An electron around a charged core in a spherical shell with Robin walls: local-energy bounds

In effective atomic units, H = −½∇² − 0.0625/r⁴ − 1/r acts in the 3D continuum region 0.5 < r < 1, with ∂ψ/∂r = −½ψ at r = 0.5 and ∂ψ/∂r = 0.25ψ at r = 1. The core's polarizability is 0.125. Bound E, the lowest level with ℓ = 0, from both sides. Levels are counted within that sector.

Bounds, including intermediate ones, are rounded outwards (lower ones down, upper ones up). Gaps and shortfalls come from the printed numbers.

Since −0.0625/r⁴ − 1/r ≥ −3, and the lowest level without it is at least −0.6606, E ≥ −3.661.

Put r = 0.5 + ½x and write the radial function as f(x)/r. On 0 < x < 1,
  Hf = [−(2 + 8x + 12x² + 8x³ + 2x⁴)f″ − (3 + 6x + 6x² + 2x³)f]/(1 + 4x + 6x² + 4x³ + x⁴).
The boundary conditions are f′(0) = (3/4)f(0) and f′(1) = (5/8)f(1). If f > 0 inside, E lies between the extremes of the local energy e = Hf/f (Barta).

Degree 2 allows:
  f = 4 + 3x + x²,
  f′ = 3 + 2x,
  f″ = 2,
  e = (−16 − 49x − 69x² − 48x³ − 16x⁴ − 2x⁵)/(4 + 19x + 37x² + 38x³ + 22x⁴ + 7x⁵ + x⁶).
Expand both polynomials in x^j(1 − x)^(6 − j):
j | numerator | denominator | ratio
0 | −16 | 4 | −4.00
1 | −145 | 43 | −3.37
2 | −554 | 192 | −2.89
3 | −1134 | 456 | −2.49
4 | −1304 | 608 | −2.14
5 | −795 | 432 | −1.84
6 | −200 | 128 | −1.56
The denominators are positive, so f has no other zero and e is a weighted mean of the ratios. Rows 0 and 6 prove −4.00 ≤ E ≤ −1.56.

Degree 5 does better:
  f = 48 + 36x − 10x² + 19x³ − 7x⁴ + 2x⁵,
  f′ = 36 − 20x + 57x² − 28x³ + 10x⁴,
  f″ = −20 + 114x − 84x² + 40x³,
  e = (−104 − 464x − 978x² − 925x³ − 289x⁴ − 94x⁵ − 160x⁶ − 78x⁷ − 4x⁸)/(48 + 228x + 422x² + 387x³ + 201x⁴ + 84x⁵ + 32x⁶ + 3x⁷ + x⁸ + 2x⁹).
Expand both polynomials in x^j(1 − x)^(9 − j):
j | numerator | denominator | ratio
0 | −104 | 48 | −2.1667
1 | −1400 | 660 | −2.1212
2 | −8434 | 3974 | −2.1223
3 | −29499 | 13757 | −2.1443
4 | −65465 | 30201 | −2.1676
5 | −95228 | 43672 | −2.1805
6 | −90876 | 41688 | −2.1799
7 | −55161 | 25392 | −2.1724
8 | −19505 | 8976 | −2.1730
9 | −3096 | 1408 | −2.1989
Rows 9 and 1 prove −2.1989 ≤ E ≤ −2.1212.

The next level in the sector is Δ ≈ 20.5 higher. Polynomials fitted to flatten e about a numerical solution's energy, checked exactly, give:
degree | lower | upper | gap/Δ | seconds
4 | −2.23 | −2.11 | 0.0059 | 0.008
6 | −2.1742 | −2.1690 | 2.5e-4 | 0.01
8 | −2.17166 | −2.17143 | 1.1e-5 | 0.02
10 | −2.1715497 | −2.1715420 | 3.8e-7 | 0.02

At E ≈ −2.172 the eigenfunction's series begins 1 + 0.75x − 0.207x² + 0.448x³ − 0.305x⁴ + 0.285x⁵, and f/48 begins 1 + 0.75x − 0.208x² + 0.396x³ − 0.146x⁴ + 0.0417x⁵. The printed f of degree 5 has ⟨r⟩ ≈ 0.7980, against 0.7982 for the eigenfunction (both uncertified). Its bounds are 0.0038 Δ apart, while its mean energy is only 5.8e-7 Δ above E (from unrounded values). The comparison bound falls short of the best upper bound by 0.073 Δ (potential's minimum).

Local-energy bounds on the lowest level at four values of ℓ:
ℓ | lower | upper
0 | −2.172 | −2.171
1 | −0.449 | −0.448
2 | 2.867 | 2.868
3 | 7.577 | 7.578
So E lies below every level of ℓ = 1, 2 and 3.